Heisenberg network of six spins with a mode that reaches one spin

With Pauli matrices X, Y, Z, and no cut-off on the quanta, whose energy is the unit,
H = h + a†a + gV(a + a†), g = 2,
h = 0.25(X₁X₂ + Y₁Y₂ + Z₁Z₂ + X₁X₅ + Y₁Y₅ + Z₁Z₅ + X₂X₃ + Y₂Y₃ + Z₂Z₃ + X₂X₆ + Y₂Y₆ + Z₂Z₆ + X₃X₄ + Y₃Y₄ + Z₃Z₄ + X₃X₆ + Y₃Y₆ + Z₃Z₆ + X₄X₅ + Y₄Y₅ + Z₄Z₅ + X₄X₆ + Y₄Y₆ + Z₄Z₆ + X₅X₆ + Y₅Y₆ + Z₅Z₆),
V = Z₄.
Enclose the lowest energy E.

Bounds are rounded outwards (lower ones down, upper ones up). Gaps come from the printed numbers.

h has the lowest level −2.868. With |A|² = A†A, dropping |a + gV|² leaves h − 4V² ≥ −6.869, where
V² = 1.
The bound ignores the commutators
C = [h, V] = −0.5i(X₃Y₄ − Y₃X₄ − X₄Y₅ + Y₄X₅ − X₄Y₆ + Y₄X₆),
D = [V, C] = −X₃X₄ − Y₃Y₄ − X₄X₅ − Y₄Y₅ − X₄X₆ − Y₄Y₆,
C†C = 1.5 − 0.5(Z₃Z₄ − X₃X₅ − Y₃Y₅ − X₃X₆ − Y₃Y₆ + Z₄Z₅ + Z₄Z₆ − X₅X₆ − Y₅Y₆).

Eigenstates have ⟨[H, Va]⟩ = ⟨(C − V)a − gV²⟩ = 0. Adding cg times this and its adjoint turns the square into |a + g(1 − c)V − gcC|², and leaves h − g²[(1 + c²)V² − c(1 − c)D + c²C†C]. Its lowest level, a lower bound on E for any c, is at least −6.701 at c = 0.02, −6.626 at 0.03, −6.489 at 0.05, −6.665 at 0.1 and −7.128 at 0.15 (near the best of eleven values tried, 30 ms in all). For c = 0.05 the operator is
h − 4.01V² + 0.19D − 0.01C†C = −4.025 + 0.25(X₁X₂ + Y₁Y₂ + Z₁Z₂ + X₁X₅ + Y₁Y₅ + Z₁Z₅ + X₂X₃ + Y₂Y₃ + Z₂Z₃ + X₂X₆ + Y₂Y₆ + Z₂Z₆ + Z₃Z₆ + Z₅Z₆) + 0.06(X₃X₄ + Y₃Y₄ + X₄X₅ + Y₄Y₅ + X₄X₆ + Y₄Y₆) + 0.255(Z₃Z₄ + Z₄Z₅ + Z₄Z₆) − 0.005(X₃X₅ + Y₃Y₅) + 0.245(X₃X₆ + Y₃Y₆ + X₅X₆ + Y₅Y₆).

The adiabatic bound works with the coordinate q = (a + a†)/2 instead. The zero-point energy of an oscillator of frequency κ gives a†a ≥ (1 − κ²)q² − (1 − κ)/2, and what is left can be minimized at each q. The lowest level of h + 4qV is concave in q, so it lies above its chords, and its slope is at most 4 in size. At q = 0, ±0.4, …, ±2.4 it is at least −2.869, −4.037, −5.595, −7.18, −8.772, −10.367, −11.964. With κ = 0.05 the worst piece is −2.382 − 3.9925q + 0.9975q² − 0.475, at q ≈ 2.001, so E ≥ −6.853. A finer and wider grid gives −6.852 at κ = 0.05, and a coherent state at q = 2 gives E ≤ −6.366.

Ritz gives −4.093 with 1 quantum, −4.855 with 2, −5.749 with 4, −6.307 with 8 and −6.367984 with 16. From below, E ≥ x if every 64×64 pivot Fₙ = h + n − x − (n + 1)g²VFₙ₊₁⁻¹V is positive, where a completed square shows Fₙ ≥ n/2 for large n. With that and Ritz at 37 quanta, E is in [−6.3679955, −6.3679954] (0.2 s). Relative to the shift from h's level (≈ 3.50) the gaps are 14% (square), 3.5% (commutator) and 14% (adiabatic).

uncertified means | h | D | C†C
lowest level at c = 0 | −2.87 | 2.23 | 1.54
at c = 0.05 | −2.85 | 2.02 | 1.38
Ritz state, with ⟨a†a⟩ ≈ 4.0 | −2.39 | 0.17 | 1.36

As g varies, with the lower bounds on the left:
g | square | commutator (c) | adiabatic (κ) | E | coherent state
0.5 | −3.119 | −3.054 (0.25) | −3.118 (0.6) | [−3.000, −2.999] | −2.868
1 | −3.869 | −3.621 (0.25) | −3.860 (0.25) | [−3.508, −3.507] | −3.421
1.5 | −5.119 | −4.744 (0.1) | −5.104 (0.1) | [−4.643, −4.642] | −4.631
2 | −6.869 | −6.489 (0.05) | −6.852 (0.05) | [−6.368, −6.367] | −6.366
3 | −11.869 | −11.389 (0.03) | −11.853 (0.05) | [−11.356, −11.355] | −11.355
4 | −18.869 | −18.488 (0.02) | −18.852 (0) | [−18.352, −18.351] | −18.351